A one-dimensional cluster A₃BC with contact forces

The real line holds three bosons A of mass 1, one particle B of mass 1 and one particle C of mass 3. H = Σpᵢ²/2mᵢ + Σgᵢⱼδ(xᵢ − xⱼ) over ten pairs (ħ = 1), where g(AA) = −1, g(AB) = −4, g(AC) = −4 and g(BC) = 0. Is A₃BC stable, and where is the bottom E of its spectrum?

Decimal bounds, including those on the margin of stability, are rounded outwards (lower ones down, upper ones up). Percentages come from the printed bounds.

A pair of reduced mass μ has the cusp exp(−κ|x|), with κ = −μg: κ(AA) = 1 × 1/2 = 1/2, κ(AB) = 4 × 1/2 = 2, κ(AC) = 4 × 3/4 = 3 and κ(BC) = 0 × 3/4 = 0. So A₂ is bound at −½ × 1/2 × 1 = −1/4, AB is bound at −½ × 2 × 4 = −4 and AC is bound at −½ × 3 × 4 = −6.

Hall–Post: the internal kinetic energy is the sum of the pairs' relative ones with weights (mᵢ + mⱼ)/7, and each weight divides that pair's energy. That gives E ≥ −3 × (1/4)/(2/7) − 3 × 4/(2/7) − 3 × 6/(4/7) = −609/8 = −76.1250.

Barta: E is at least the least Hψ/ψ of any positive ψ. The product ψ of the ten cusps cancels every δ, and decays in each gap at the rate a = Σκ of the pairs spanning it. With vᵢ = −∂ᵢ ln ψ/mᵢ, the ten orderings up to reflection have
ordering | a | v | Hψ/ψ = −Σ½mv² | probability
AAABC | 6, 11, 15, 9 | −6, −5, −4, 6, 3 | −70 | 4/95
AAACB | 6, 11, 15, 6 | −6, −5, −4, 3, 6 | −70 | 6/95
AABAC | 6, 11, 9, 9 | −6, −5, 2, 0, 3 | −46 | 4/57
AABCA | 6, 11, 9, 6 | −6, −5, 2, 1, 6 | −52 | 2/19
AACAB | 6, 11, 8, 6 | −6, −5, 1, 2, 6 | −52 | 9/76
AACBA | 6, 11, 8, 6 | −6, −5, 1, 2, 6 | −52 | 9/76
ABAAC | 6, 8, 9, 9 | −6, −2, −1, 0, 3 | −34 | 11/114
ABACA | 6, 8, 9, 6 | −6, −2, −1, 1, 6 | −40 | 11/76
ACAAB | 6, 9, 8, 6 | −6, −1, 1, 2, 6 | −40 | 11/76
BAAAC | 6, 8, 9, 9 | −6, −2, −1, 0, 3 | −34 | 11/114
The least value, in AAABC and AAACB, proves E ≥ −70. The probabilities go as 1/Πa, and averaging gives E ≤ −884/19 ≤ −46.5263.

The v need not be a gradient. Squaring ∂ᵢ + mᵢvᵢ proves E ≥ −max Σ½mv² whenever the separation speeds of two neighbours, before and after their exchange, add up to at least −2g: 2 for AA, 8 for AB, 8 for AC and 0 for BC. The optimum rounds to this, with v reversed and negated in mirror images.
ordering | v | Σ½mv²
AAABC | −5.13, −4.13, −3.13, 4.72, 2.56 | 47.55495
AAACB | −5.14, −4.14, −3.14, 2.56, 4.72 | 47.679
AABAC | −5.98, −4.98, 0.29, 0.44, 3.4 | 47.75925
AABCA | −5.68, −4.68, 1.63, 0.93, 5.97 | 47.52865
AACAB | −5.5, −4.5, 0.41, 2.71, 6.07 | 47.59665
AACBA | −5.61, −4.61, 0.84, 1.54, 6.18 | 47.7025
ABAAC | −6.62, −3.52, −0.79, 0.21, 3.57 | 47.55885
ABACA | −6.55, −2.79, −1.1, 1.45, 6.09 | 47.6461
ACAAB | −5.83, −1.61, 1.48, 2.48, 6.72 | 47.6322
BAAAC | −7.11, −2.21, −1.21, −0.21, 3.57 | 47.58955
In AACAB, for instance, AA has 2 × 1 = 2, AC has 4.91 + 3.09 = 8 with ACAAB, CA has 2.3 + 5.7 = 8 with AAACB and AB has 3.36 + 4.64 = 8 with AACBA. Hence E ≥ −47.75925.

For an upper bound, let the rate in a gap depend freely on the two groups that it separates: a = 6 for A–A₂BC, 6.2 for B–A₃C, 9.7 for C–A₃B, 10.6 for A₂–ABC, 8.6 for AB–A₂C, 9.7 for AC–A₂B and 14 for BC–A₃.
ordering | probability, rounded to sum to 1 | v | Σ½mv² | contacts Σga
AAABC | 0.0484 | −6, −4.6, −3.4, 4.3, 97/30 | 59.29 | −6 − 10.6 − 56 = −72.6
AAACB | 0.0756 | −6, −4.6, −3.4, 2.6, 6.2 | 63.72 | −6 − 10.6 − 56 = −72.6
AABAC | 0.0698 | −6, −4.6, 0.9, 0, 97/30 | 44.67 | −6 − 42.4 − 38.8 − 38.8 = −126
AABCA | 0.1128 | −6, −4.6, 0.9, 37/30, 6 | 49.27 | −6 − 42.4 − 24 = −72.4
AACAB | 0.1232 | −6, −4.6, 2/3, 2.4, 6.2 | 51.35 | −6 − 42.4 − 34.4 − 24.8 = −107.6
AACBA | 0.1273 | −6, −4.6, 2/3, 2.6, 6 | 50.63 | −6 − 42.4 − 24 = −72.4
ABAAC | 0.0860 | −6, −2.6, −1.1, 0, 97/30 | 37.67 | −24 − 34.4 − 9.7 − 38.8 = −106.9
ABACA | 0.1391 | −6, −2.6, −1.1, 37/30, 6 | 42.27 | −24 − 34.4 − 38.8 − 24 = −121.2
ACAAB | 0.1346 | −6, −37/30, 1.1, 2.4, 6.2 | 42.99 | −24 − 38.8 − 8.6 − 24.8 = −96.2
BAAAC | 0.0832 | −6.2, −2.4, −1.1, 0, 97/30 | 38.39 | −24.8 − 8.6 − 9.7 − 38.8 = −81.9
The unrounded entries give E ≤ −47.0191, and sums of 3, 8 and 24 such functions, with identical particles told apart and then symmetrized, give −47.1313, −47.2548 and −47.2921 (2.3 s).

Against E ≤ −47.2921, relative gaps are 61% for Hall–Post, 48% for Barta and 0.71% for the unrounded v, whose bound is −47.6268 (30 ms). Uncertified, the optimum's multipliers (and the trial state) give probability 0.129 (0.137) to ABACA, 0.134 (0.132) to AACAB and 0.126 (0.131) to ACAAB, the trial state's three likeliest orderings, while ⟨δ⟩ is 2.69 (2.70) for AA, 3.21 (3.17) for AB, 4.05 (4.03) for AC and 2.93 (3.05) for BC.

The same bound on the fragments gives thresholds of at least −27.2151 for A + A₂BC, at least −23.9595 for B + A₃C, at least −17.9066 for AB + A₂C, at least −17.6667 for C + A₃B, at least −15.8386 for AC + A₂B, at least −11.3808 for A₂ + ABC and −1 for BC + A₃. So A₃BC is stable, by at least 20.0770, or about 42% of |E|.